Error bounds on the kinetic energy of triplet SiN⁺

SiN⁺ has a bond of 1.79 Å, with z pointing from Si to N. Ĥ is the Coulomb Hamiltonian of 8 electrons (12 more are frozen) in 8 orbitals: 5σ² 6σ² 7σ² 2π² of Hartree–Fock (ROHF) in cc-pVTZ, and the 3 virtual combinations closest to the STO-3G space. Its rounded integrals define a finite-basis problem, not the continuum one. Energies are in mEh, with totals counted from E(ROHF) = −343.002 Eh. The spin-averaged Fock levels are 5σ −1296 (81% on N), 6σ −853 (56% on Si), 7σ −677 (56% on Si), 2π −468 (91% on N), 3π −140 (92% on Si) and 8σ 132 (69% on Si). Percentages are uncertified weights of orbitals on atoms and, below, of vectors in excitations i → a of the ROHF determinant (only the largest are listed).

ψ is the lowest of 584 ³A₂ states (in C₂v), and A is the kinetic energy, ½Σp² over the 8 active electrons (in Eh). Operators are projected on these states. Atomic orbitals are the valence STO-3G functions, projected on the active orbitals and Löwdin-orthogonalized. Enclose ⟨A⟩ in ψ from the means E, a and standard deviations σ, Δ of Ĥ, A in trial states φ: Ritz vectors in the Hartree–Fock determinant's Krylov spaces. A sharp floor under the second level may be used. Bounds are rounded outwards. Widths are taken from the printed bounds; other table entries, intermediate steps and diagnostics use unrounded values.

As an exception, ratios quoted in the text come from the printed numbers. Bounds on sin θ are rounded up, and the worst-case cos θ down.

The one-electron matrix of A has the rounded eigenvalues 1.491, 1.543 (×2), 1.728, 2.083, 2.183 (×2), 3.193. Filling the unrounded ones from either end with 5 up spins and 3 down spins gives A₋ = 12.96 ≤ A ≤ A₊ = 18.94. Shell by shell, ROHF gives 2×2.067 (5σ) + 2×1.842 (6σ) + 2×1.628 (7σ) + 2×1.654 (2π) ≈ 14.38. The determinant's Δ² = 2×0.415² (5σ → 8σ) + 2×0.243² (2π → 3π) + 2×0.204² (6σ → 8σ) + 2×0.146² (7σ → 8σ) ≈ 0.767², and its σ² = 238² is 13% 7σ 2π → 3π 8σ, 13% 6σ² → 3π² and 12% 7σ² → 8σ². The second ³A₂ level (76% 7σ² → 2π 3π), rounded down, is β = 179. A verified Cholesky factorization of Ĥ − β plus a rank-one term proves that only ψ lies below it (this step needs the whole matrix, and is not timed below).

Write ψ = φ cos θ + χ sin θ, with χ ⊥ φ. Any admixture of levels above β adds to the spread of φ's energy, so (Temple, Eckart) tan θ ≤ σ/(β − E), which for Krylov 2 is 114.4/(179 + 44.4): at worst, sin θ = 0.456 and cos θ = 0.8899. If B ⪰ 0 has mean b in φ, Cauchy–Schwarz gives ⟨B⟩ ≥ ⟨ψ|B|φ⟩²/b ≥ (b cos θ − Δ sin θ)²/b for a positive bracket (Weinhold). Here a = 14.431 and Δ = 0.7676. For B = A − 12.96 the bracket is 1.471×0.8899 − 0.7676×0.456 = 0.959, so ⟨A⟩ ≥ 12.96 + 0.959²/1.471 ≈ 13.58. For B = 18.94 − A the bracket is 4.509×0.8899 − 0.7676×0.456 = 3.663, so ⟨A⟩ ≤ 18.94 − 3.663²/4.509 ≈ 15.97.

The same steps for each trial state, with the milliseconds taken to find it, give:
φ | dimension | ms | E | σ | a | Δ | sin θ ≤ | lower | upper
ROHF | 1 | <0.1 | 0.0 | 238 | 14.382 | 0.767 | 0.799 | 13.00 | 17.95
Krylov 2 | 2 | 1 | −44.4 | 114 | 14.431 | 0.768 | 0.456 | 13.58 | 15.97
Krylov 4 | 4 | 2 | −54.1 | 36.9 | 14.437 | 0.800 | 0.157 | 14.16 | 14.80
Krylov 6 | 6 | 3 | −55.0 | 17.4 | 14.436 | 0.795 | 0.0742 | 14.31 | 14.58
Krylov 8 | 8 | 4 | −55.2 | 7.38 | 14.436 | 0.797 | 0.0316 | 14.38 | 14.50
Krylov 12 | 12 | 5 | −55.3 | 1.20 | 14.431 | 0.797 | 0.00513 | 14.422 | 14.440
Krylov 16 | 16 | 6 | −55.3 | 0.137 | 14.4307 | 0.797 | 0.000587 | 14.4297 | 14.4317
Krylov 24 | 24 | 9 | −55.3 | 0.00389 | 14.430699 | 0.797 | 1.67×10⁻⁵ | 14.430672 | 14.430726

The ROHF value, 14.3823039, is first excluded by Krylov 12, and Krylov 24 proves that correlation in this space raises ⟨A⟩ by 0.048368 to 0.048423 Eh. The width at Krylov 24 is 0.11% of 0.0484, the distance from ROHF's 14.3823 to the uncertified true 14.4307.

Diagonalization (uncertified) gives E₀ = −55.27 and ⟨A⟩ = 14.4307004, and locates the slack. For some of the trial states, the table compares the bound on sin θ that an exact E₀ would allow with the true value, and then shows what the error χ is made of and how much it changes ⟨A⟩:
φ | E − E₀ | Eckart's √((E − E₀)/(β − E₀)) | true sin θ | χ | unsigned cosine of χ and (A − a)φ | linear term, sin 2θ ⟨χ, Aφ⟩ | ⟨A⟩ − a
Krylov 2 | 11 | 0.22 | 0.12 | 52% doubles | 0.083 | −0.015 | −0.00064
Krylov 4 | 1.2 | 0.072 | 0.049 | 68% singles | 0.11 | −0.0084 | −0.0063
Krylov 6 | 0.23 | 0.032 | 0.023 | 73% singles | 0.16 | −0.0059 | −0.0054
Krylov 8 | 0.052 | 0.015 | 0.011 | 71% singles | 0.30 | −0.0051 | −0.0050
Krylov 12 | 0.0012 | 0.0023 | 0.0015 | 57% singles | 0.19 | −0.00045 | −0.00045

At Krylov 4, the bound on sin θ is 3.2 times the truth: it allows for an error only 234 above E₀, while the root-mean-square excitation is 753.

With Krylov 24's sin θ ≤ 1.67×10⁻⁵, other observables are bounded too:
observable | range | ROHF | a | Δ | lower | upper
quadrupole moment Θ_zz, ½Σq(3z² − r²) over all charges q, about the centre of nuclear charge (in ea₀²) | [−13.2, 25.3] | −2.6125 | −1.90804 | 5.02 | −1.90821 | −1.90786
spin population of N, n↑ − n↓ on that atom for the largest S_z | [−2, 4] | 1.8292 | 1.821820 | 0.652 | 1.821798 | 1.821842

Varying Si–N, with new orbitals, Krylov 24 gives:
Si–N | β − E | σ | sin θ ≤ | range | a | Δ | lower | upper
1.60 Å | 237 | 0.00281 | 1.19×10⁻⁵ | [13.18, 19.89] | 14.923289 | 0.822 | 14.923269 | 14.923308
1.79 Å | 234 | 0.00389 | 1.67×10⁻⁵ | [12.96, 18.94] | 14.430699 | 0.797 | 14.430672 | 14.430726
2.10 Å | 198 | 0.00536 | 2.72×10⁻⁵ | [12.88, 17.81] | 14.144020 | 0.718 | 14.143980 | 14.144059
2.40 Å | 159 | 0.0111 | 7.00×10⁻⁵ | [12.87, 17.29] | 14.15649 | 0.685 | 14.15639 | 14.15659
2.90 Å | 124 | 0.0412 | 0.000332 | [12.96, 16.84] | 14.33500 | 0.717 | 14.33452 | 14.33548

So ⟨A⟩ is lower at 2.10 Å than at any other value shown.